Necessary and sufficient conditions for the well e^(−r) + 4r²e^(−4r) to bind

In the continuum in three dimensions, H = −∇² − g v(r) (ħ = 1, mass ½), with v(r) = e^(−r) + 4r²e^(−4r). For angular momenta ℓ = 0, 1, 2, 4, 5, 7 and 12, bound the coupling at which the first bound state appears.

Bounds and their coefficients are rounded outwards (lower bounds down, sufficient couplings up). The table of lower bounds and the errors come from the printed numbers.

With t = ln r and λ = ℓ + ½, a sector binds exactly when some w(t), which stands for √r times the radial function, has ∫(w′² + λ²w²) dt < g∫q w² dt, where q = r²v. Hölder's inequality and the sharp Sobolev inequality on the line then require g^p I(p) ≥ C(2λ)^(2p−1), with I(p) = ∫q^p dt and C = p^p Γ(p)²/((p − 1)^(p−1) Γ(2p)) (Glaser–Martin–Grosse–Thirring). p = 1 is Bargmann's condition.

I(1) = ∫ [r e^(−r) + 4r³e^(−4r)] dr = 1 + 3/32 = 35/32 = 1.09375, so g ≥ 64λ/35
I(5/4) = ∫ r^(3/2) (e^(−r) + 4r²e^(−4r))^(5/4) dr ≈ 0.849187, so g ≥ 2.9387λ^(6/5)
I(3/2) = ∫ r²(e^(−r) + 4r²e^(−4r))^(3/2) dr ≈ 0.673769, so g ≥ 3.3228λ^(4/3)
I(2) = ∫ [r³e^(−2r) + 8r⁵e^(−5r) + 16r⁷e^(−8r)] dr = 3/8 + 192/3125 + 315/65536 ≈ 0.441247, so g ≥ 3.4766λ^(3/2)
I(3) = ∫ [r⁵e^(−3r) + 12r⁷e^(−6r) + 48r⁹e^(−9r) + 64r¹¹e^(−12r)] dr = 40/243 + 35/972 + 71680/14348907 + 1925/6718464 ≈ 0.205899, so g ≥ 3.2700λ^(5/3)
I(4) = ∫ [r⁷e^(−4r) + 16r⁹e^(−7r) + 96r¹¹e^(−10r) + 256r¹³e^(−13r) + 256r¹⁵e^(−16r)] dr ≈ 0.101714, so g ≥ 3.0383λ^(7/4)
I(6) = ∫ [r¹¹e^(−6r) + 24r¹³e^(−9r) + 240r¹⁵e^(−12r) + 1280r¹⁷e^(−15r) + 3840r¹⁹e^(−18r) + 6144r²¹e^(−21r) + 4096r²³e^(−24r)] dr ≈ 0.0269151, so g ≥ 2.7254λ^(11/6)
p → ∞ is Hardy's bound. q peaks at r ≈ 1.81, where dq/dr = −r(r − 2)e^(−r) − 16r³(r − 1)e^(−4r) vanishes, and q ≤ 0.56695 gives g ≥ 1.7638λ².

The resulting lower bounds on g are:
ℓ | p = 1 | 5/4 | 3/2 | 2 | 3 | 4 | 6 | ∞
0 | 0.914 | 1.279 | 1.3186 | 1.229 | 1.02 | 0.903 | 0.764 | 0.440
1 | 2.74 | 4.78 | 5.70 | 6.38 | 6.427 | 6.17 | 5.73 | 3.96
2 | 4.57 | 8.82 | 11.2 | 13.7 | 15.05 | 15.101 | 14.62 | 11.0
4 | 8.22 | 17.8 | 24.6 | 33.1 | 40.1 | 42.24 | 42.952 | 35.7
5 | 10.0 | 22.7 | 32.2 | 44.8 | 56.0 | 60.0 | 62.05 | 53.3
7 | 13.7 | 32.9 | 48.7 | 71.4 | 93.9 | 103.2 | 109.5 | 99.2
12 | 22.8 | 60.8 | 96.3 | 153 | 220 | 252 | 279 | 275

As v never rises, the s wave also needs √g ∫√v dr ≥ π/2 (Calogero–Cohn), and ∫√v dr ≈ 2.08952 gives g ≥ 0.56. Martin's s-wave condition is g² ∫v dr ∫r²v dr ≥ 1. Here ∫v dr = 1 + 1/8 = 9/8 = 1.125 and ∫r²v dr = 2 + 3/32 = 67/32 = 2.09375, so g ≥ 0.65.

Any trial w gives a sufficient coupling, the left side's integral over the right's. Calogero's has a kink at r = R, and the Sobolev optimizers are smooth.
ℓ = 0: √min(r/R, R/r) with R = 1.7 gives 1/0.64806, or 1.55. √sech(ln(r/1.6)) gives (3π/8)/0.888011, or 1.3267.
ℓ = 1: min(r/R, R/r)^(3/2) with R = 1.7 gives 3/0.32993, or 9.10. sech²(3 ln(r/1.6)/4) gives (24/5)/0.729623, or 6.579.
ℓ = 2: min(r/R, R/r)^(5/2) with R = 1.8 gives 5/0.21432, or 23.4. sech³(5 ln(r/1.7)/6) gives (64/7)/0.600928, or 15.215.
ℓ = 4: min(r/R, R/r)^(9/2) with R = 1.8 gives 9/0.12370, or 72.8. sech⁵(9 ln(r/1.7)/10) gives (1536/77)/0.463563, or 43.033.
ℓ = 5: min(r/R, R/r)^(11/2) with R = 1.8 gives 11/0.10181, or 108.1. sech⁵(11 ln(r/1.8)/10) gives (512/21)/0.391390, or 62.30.
ℓ = 7: min(r/R, R/r)^(15/2) with R = 1.8 gives 15/0.075089, or 200. sech⁸(15 ln(r/1.8)/16) gives (98304/2431)/0.3637626, or 111.166.
ℓ = 12: min(r/R, R/r)^(25/2) with R = 1.8 gives 25/0.045245, or 553. sech⁸(25 ln(r/1.8)/16) gives (163840/2431)/0.226268, or 297.9.

A validated node count gives the true thresholds, and relative errors are measured from the middle of its interval. The table has them for the better upper bound and for the best finite p above. Its last columns share out the latter's loss, unless that is negligible, between the two inequalities, in the true state (uncertified).
ℓ | between | upper bound's error | p | its error | Hölder's share | Sobolev's
0 | 1.32541 and 1.32542 | 0.097% | 3/2 | 0.51% | 86% | 14%
1 | 6.5142 and 6.5143 | 0.99% | 3 | 1.3% | 63% | 37%
2 | 15.1678 and 15.1679 | 0.31% | 4 | 0.44% | 62% | 38%
4 | 42.9914 and 42.9915 | 0.097% | 6 | 0.092% | 67% | 33%
5 | 62.180 and 62.181 | 0.19% | 6 | 0.21% | 57% | 43%
7 | 111.1279 and 111.1280 | 0.034% | 6 | 1.5% | 51% | 49%
12 | 295.19 and 295.20 | 0.92% | 6 | 5.5% | 51% | 49%